Weighted cluster bounds for the Hubbard model on the simple hexagonal lattice at n = 2/5

Spin-½ electrons move on an infinite three-dimensional lattice. The bond vectors, in the lattice basis, are of two types:
  α: (1,0,0), (0,1,0), (1,1,0), with t = 1
  β (between layers): (0,0,1), with t = 0.5
Each site has eight bonds.

  H = −Σ_bonds t T_ij + Σ_sites U d_i,

with T_ij = Σ_σ (c†_iσ c_jσ + h.c.), n_i = n_i↑ + n_i↓ and d_i = n_i↑ n_i↓. Here U = 5. There are n = 2/5 electrons per site, and e is the ground-state energy per site. How well do clusters of 2 to 9 sites, and stars, bound e from below?

Bounds are rounded outwards (lower ones down, upper ones up), and levels are rounded down unless marked “about”; a tiny safety margin can shift even round values. Unless stated otherwise, gaps and percentages come from the printed numbers.

Single bonds. Sharing each site's terms equally among its bonds writes H − μ Σ n_i, with μ = −5.8, as a sum of two-site operators h.
  α, 3 per cell: h = −T_12 + 0.625(d_1 + d_2) + 0.725(n_1 + n_2). Its covalent and even ionic singlets form [[1.45, −2], [−2, 2.075]]. With N = 0 to 4 electrons the lowest levels are 0, −0.275, 1.7625 − 0.0625√1049 ≥ −0.2618, 1.8 and 4.15.
  β, 1 per cell: h = −0.5 T_12 + 0.625(d_1 + d_2) + 0.725(n_1 + n_2). Its covalent and even ionic singlets form [[1.45, −1], [−1, 2.075]]. The levels are 0, 0.225, 1.7625 − 0.0625√281 ≥ 0.7148, 2.3 and 4.15.
A cell has ⟨Σ n_i⟩ = 0.4, so e ≥ 3 × (−0.275) + 0 − 5.8 × 0.4 = −3.1450.

Stars. Give each site its own terms, with μ = −1.5, and half of each of its bonds. Its neighbours then enter through a single orbital 2, with hopping ½√(Σt²).
  Σt² = 6 × 1² + 2 × 0.5², so h = −√1.625 T_12 + 5 d_1 + 1.5 n_1, with lowest levels 0, 0.75 − 0.25√35 ≥ −0.7291, −1.3169, 4.75 − 0.25√195 ≥ 1.2589 and 8 for N = 0 to 4.
So e ≥ −1.3169 − 1.5 × 0.4 = −1.9169.

Upper bounds come from trial states. Uncorrelated sites, filled at random so as to minimize just the on-site terms, have energy 0. A Hartree–Fock state with no appreciable local spins and about equal densities on all sites gives e ≤ −1.4601. Separate rods holding 7/12 of the bonds, in matrix-product states of bond dimension 50, give e ≤ −1.2248. A gap is the distance from a lower bound to −1.4601, relative to the energy 1.4601 gained over the uncorrelated sites.

Anderson's clusters. Averaging a ground state over the lattice's symmetries keeps its energy and gives equivalent terms equal means. So if a cluster operator h has the same total coefficient, for each type of term, as one cell of H − μ Σ n_i, then e − 0.4μ = ⟨h⟩, which is at least the lowest level λ of h over all sectors of particle number and Sᶻ. Each bound has its own best μ, and a cluster's means refer to a mixture of the lowest states of h with the right density. The table gives the lower bound on e when each total is shared equally, and when the shares are optimized. Sites are named by position, so 100 is the site at (1,0,0).
row | sites | shape | bonds | largest sector | equal weights | optimized | gap | seconds
(a) | 000 001 010 | path | 1α 1β | 9 | −3.4998 | −2.7253 | 87% | <0.1
(b) | 000 001 010 110 | triangle, one dangling site | 3α 1β | 36 | −3.0590 | −2.6526 | 82% | <0.1
(c) | 000 001 010 100 110 | two triangles, one dangling site | 5α 1β | 100 | −2.9646 | −2.6390 | 81% | 0.2
(d) | 000 001 010 011 110 111 | two triangles, three 4-rings | 6α 3β | 400 | −2.5146 | −2.5146 | 72% | 0.2
(e) | 001 010 011 021 111 121 | three triangles, one dangling site | 7α 1β | 400 | −2.5626 | −2.3735 | 63% | 0.5
(f) | 000 001 010 011 100 110 111 | three triangles, three 4-rings | 8α 3β | 1225 | −2.4706 | −2.4155 | 65% | 1
(g) | 001 011 101 110 111 121 211 | four triangles, one dangling site | 9α 1β | 1225 | −2.4002 | −2.1422 | 47% | 2
(h) | 001 011 101 110 111 121 211 221 | six triangles, one dangling site | 12α 1β | 4900 | −2.1501 | −1.9749 | 35% | 7
(i) | 001 011 101 110 111 112 121 211 221 | six triangles, two dangling sites | 12α 2β | 15876 | −2.1535 | −1.8983 | 30% | 40
With equal weights (i) loses to some smaller cluster. Optimized, (g) with 7 sites beats every equal-weight row. At equal size, optimized (e) beats (d) and (g) beats (f) despite having fewer bonds.

Number the sites as listed, from 1. Row (a) has bonds α 13, β 12. Its optimized weights, at μ = −5.85, round to
  h = −3 T_13 − 0.5 T_12 + 2.46 d_1 + 1.26 d_2 + 1.28 d_3 + 3.04 n_1 + 0.17 n_2 + 2.64 n_3.
With 0, 1, 2, … electrons the lowest levels are about 0.00, −0.385, −0.385, 0.51, 2.03, 8.86, 16.70. The proved minimum gives e ≥ −0.3853 − 5.85 × 0.4 = −2.7253.

Row (c) has bonds α 13 14 15 35 45, β 12. Its optimized weights, at μ = −3.43, round to
  h = −1.65(T_13 + T_14)/2 − 0.89 T_15 − 0.46(T_35 + T_45)/2 − 0.5 T_12 + 2.49 d_1 + 0.21 d_2 + 1.35(d_3 + d_4)/2 + 0.95 d_5 + 2.07 n_1 − 0.08 n_2 + 0.79(n_3 + n_4)/2 + 0.65 n_5.
The levels are about 0.00, −0.72, −1.267, −1.259, −1.11, −0.55, 0.35, 1.60, 3.27, 6.73, 11.86. The proved minimum gives e ≥ −1.2670 − 3.43 × 0.4 = −2.6390.

Row (e) has bonds α 13 15 34 35 36 46 56, β 23. Its optimized weights, at μ = −1.6, round to
  h = −1.49(T_13 + T_34)/2 − 0.04(T_15 + T_46)/2 − 1.44(T_35 + T_36)/2 − 0.03 T_56 − 0.5 T_23 + 1.02(d_1 + d_4)/2 + 0.02 d_2 + 2.94 d_3 + 1.02(d_5 + d_6)/2 − 0.12(n_1 + n_4)/2 + 0.01 n_2 + 1.83 n_3 − 0.12(n_5 + n_6)/2.
The levels are about 0.00, −0.95, −1.735, −1.736, −1.730, −1.719, −1.694, −1.53, −1.12, −0.68, −0.21, 2.94, 8.20. The proved minimum gives e ≥ −1.7362 − 1.6 × 0.4 = −2.3762. A separate certificate, not shown, has less rounded coefficients, and its own minimum over all particle numbers gives −2.3735.

Row (h) has bonds α 12 13 15 25 26 35 37 56 57 58 68 78, β 45. In its certificate, at μ = −1.36, h is the sum over rows of the coefficient times the average of the operators.
operators | equal share | mean at equal shares (uncertified) | optimized coefficient, rounded
T_ij on α bonds, total −3:
  T_12, T_13, T_26, T_37, T_68, T_78 | 1/2 | 0.57 | −0.01
  T_15, T_25, T_35, T_56, T_57, T_58 | 1/2 | 0.70 | −2.99
d_i, total 5:
  d_1, d_2, d_3, d_6, d_7, d_8 | 3/4 | 0.02 | 1.5
  d_4 | 1/8 | 0.01 | 0.24
  d_5 | 1/8 | 0.09 | 3.26
n_i, total 1.36:
  n_1, n_2, n_3, n_6, n_7, n_8 | 3/4 | 0.39 | −0.12
  n_4 | 1/8 | 0.20 | −0.02
  n_5 | 1/8 | 0.67 | 1.5
The terms that leave no choice add −0.5 T_45.
The levels are about 0.00, −0.78, −1.432, −1.431, −1.431, −1.428, −1.424, −1.417, −1.38, −1.16, −0.94, −0.72, −0.50, −0.27, −0.05, 2.60, 7.72. The proved minimum gives e ≥ −1.4317 − 1.36 × 0.4 = −1.9757. A separate certificate with less rounded coefficients gives −1.9749. Equal weights let ⟨n_5⟩ exceed ⟨n_4⟩ by 0.47, and the optimum brings both to about 0.40.

Reweighting (h) gains 0.1752, or 25% of its gap at equal weights. By the unrounded bounds of separate runs, reweighting only n_i gives 60% of that gain, only d_i gives 41% and only T_ij gives 23%. Reweighting all but n_i gives 41%, all but d_i gives 83% and all but T_ij gives 66%.

The gap 0.5148 of (h) splits among the terms of H by the difference of their uncertified means:
term | coefficient per site | mean in the bound | in the best trial state | part of the gap
T_ij on α bonds | −3 | 0.5942 | 0.5308 | 0.190
T_ij on β bonds | −0.5 | 0.5946 | 0.1352 | 0.230
d_i | 5 | 0.0210 | 0.0400 | 0.095

Result: −1.8983 ≤ e ≤ −1.4601, a gap of 30%. The lower bound comes from row (i), by a separate certificate that is not shown.